Quantum Max Cut on a bipartite graph with 7 vertices and 7 edges

On 7 qubits, hᵢⱼ = (1 − SWAPᵢⱼ)/2 projects on a singlet. Bound the top eigenvalue λ of Σ hᵢⱼ over the 7 edges 1–2, 2–3, 2–6, 2–7, 4–5, 5–6, 5–7.

Bounds are rounded outwards (lower ones down, upper ones up). Percentages come from the printed bounds, and the share of λ that the cut achieves is rounded down.

Any state's score bounds λ from below. A maximum cut, {1,3,4,6,7} | {2,5}, takes every edge, and scores 7/2 as a product state. Singlets on the matching 2–7, 4–5 leave 1/4 on the other edges, and score 2 + 5/4 = 3.25.

From above, a star of d edges has Σh ≤ (d+1)/2, so the positive parts of 2⟨h⟩ − 1 form a fractional matching. Its dual, yᵢ + yⱼ ≥ 1 with y = 1 on {2,5} (0 elsewhere), gives λ ≤ (7 + 2)/2 = 4.5.

Squares of Hermitian operators are nonnegative, and expand by h² = h and {hᵢⱼ, hᵢₖ} = (hᵢⱼ + hᵢₖ − hⱼₖ)/2.
  (5 − 2(h₁₂ + h₂₃ + h₂₆ + h₂₇))² = 25 − 10(h₁₂ + h₂₃ + h₂₆ + h₂₇) − 2(h₁₃ + h₁₆ + h₁₇ + h₃₆ + h₃₇ + h₆₇), weight 1
  (2 − (h₄₅ + h₅₆ + h₅₇))² = 4 − 2(h₄₅ + h₅₆ + h₅₇) − 0.5(h₄₆ + h₄₇ + h₆₇), weight 5
The weighted sum is ≥ 0, with constant 25 + 5×4 = 45. Dropping non-edges, each coefficient of −h should reach 10:
  1–2, 2–3: 10
  2–6, 2–7: 10
  4–5: 5×2 = 10
  5–6, 5–7: 5×2 = 10
So λ ≤ 45/10 = 4.5.

Diagonalization certifies 4.44970 ≤ λ ≤ 4.44971. Measured from the lower end, the stars are 1.1% off and these squares 1.1%. At level k of a hierarchy, a semidefinite program finds the best sum of squares of degree-k polynomials in Paulis or swaps:
  Pauli level 1 (12 moments): λ ≤ 7.0001, 57% off
  swap level 1 (53 moments): λ ≤ 4.4603, 0.24% off
  Pauli level 2 (53 moments): λ ≤ 4.4538, 0.092% off
  swap level 2 (89 moments, 0.4 s): λ ≤ 4.44971, <0.001% off

Uncertified ⟨h⟩ at swap level 1 (in brackets, the top eigenstate), for one edge of each symmetry class: 0.63 (0.63) on 1–2, 0.61 (0.60) on 2–6, 0.69 (0.70) on 4–5, 0.65 (0.64) on 5–6.

Total spin 7/2 scores 0. For each lower total spin S, the top eigenvalue, and its bound from swap level 1 with ⟨hS²⟩ = S(S+1)⟨h⟩ imposed:
  S = 5/2, irrep [6,1], dimension 7 − 1 = 6: x/2 ≈ 2.657, where x⁴ − 11x³ + 38x² − 44x + 14 = 0; bound 2.657
  S = 3/2, irrep [5,2], dimension 21 − 7 = 14: 4.450; bound 4.460
  S = 1/2, irrep [4,3], dimension 35 − 21 = 14: 4.123; bound 4.154
Only S = 3/2 has a bound reaching λ.

By the printed squares alone, the cut achieves 3.5/4.5 ≥ 77.7% of λ.